A ring of 12 squares around 1/3 of a flux quantum

· A B C ·
· D ○ E ·
F G H I J
K · · · L

A flux f = 1/3 threads the hole ○, and the lettered unit squares are field-free, with Neumann walls. Bound the lowest eigenvalue λ₁ of the continuum magnetic Laplacian.

Bounds, including those on the difference between two levels, are rounded outwards (lower ones down, upper ones up). Gaps and that difference come from the printed bounds.

For an upper bound, let ψ have constant modulus, and let its phase change only across the strips from the hole to the outside: B, D, E and H of length 1. They add like resistors, to Σ1/length = 4, so λ₁ ≤ (2π/3)²/(12×4) ≤ 0.0914.

From below, split ψ into its means on the squares and a remainder, which costs at least π². That gives 1/λ₁ ≤ 1/a + 1/π², where a is the lowest level of the squares' graph Laplacian, with the phase 2π/3 on GH. Less 0.0423, that matrix has these Gaussian pivots:

square | neighbours | diagonal | pivot
A | B D | 1.9577 | 1.958
B | A C | 1.9577 | 1.447
C | B E | 1.9577 | 1.267
D | A G | 1.9577 | 1.168
E | C I | 1.9577 | 1.102
F | G K | 1.9577 | 1.958
G | D F H | 2.9577 | 1.539
H | G I | 1.9577 | 1.308
I | E H J | 2.9577 | 1.347
J | I L | 1.9577 | 1.216
K | F | 0.9577 | 0.135
L | J | 0.9577 | 0.00069

All 12 are positive, so a > 0.0423 and λ₁ ≥ 0.0421. On Crouzeix–Raviart triangles of diameter h:

h | edges | Liu's bound | linear Ritz | gap/Ritz | time
1 | 84 | 0.0484 | 0.0646 | 25% | 20 ms
1/2 | 312 | 0.0521 | 0.0586 | 11% | 30 ms
1/4 | 1200 | 0.0538 | 0.0565 | 4.8% | 70 ms
1/8 | 4704 | 0.0545 | 0.0556 | 2.0% | 0.2 s

Given Liu's bound on a higher level, Lehmann–Goerisch with quartic elements encloses two.

f | graph bound | given | λ₁ | λ₂ | strips' bound
1/12 | 0.00283 | λ₃ ≥ 0.429 | 0.003690 to 0.003692 | 0.2603 to 0.2604 | π²/1728 ≤ 0.00572
1/6 | 0.0111 | λ₃ ≥ 0.431 | 0.01458 to 0.01459 | 0.2454 to 0.2455 | π²/432 ≤ 0.0229
1/4 | 0.0246 | λ₃ ≥ 0.433 | 0.03210 to 0.03211 | 0.2224 to 0.2226 | π²/192 ≤ 0.0515
1/3 | 0.0421 | λ₃ ≥ 0.434 | 0.05507 to 0.05508 | 0.1941 to 0.1942 | π²/108 ≤ 0.0914
5/12 | 0.0612 | λ₃ ≥ 0.435 | 0.08067 to 0.08069 | 0.1646 to 0.1647 | 25π²/1728 ≤ 0.143
1/2 | 0.0724 | λ₃ ≥ 0.436 | 0.09662 to 0.09663 | 0.1472 to 0.1473 | π²/48 ≤ 0.206

At f = 1/2 they avoid crossing by 0.0505 to 0.0507, and the lower quartic state has these probabilities, in percent and uncertified:

   ·  1.5  0.2  1.5    ·
   ·  5.2    ○  5.2    ·
13.0 10.2 10.0 10.2 13.0
15.0    ·    ·    · 15.0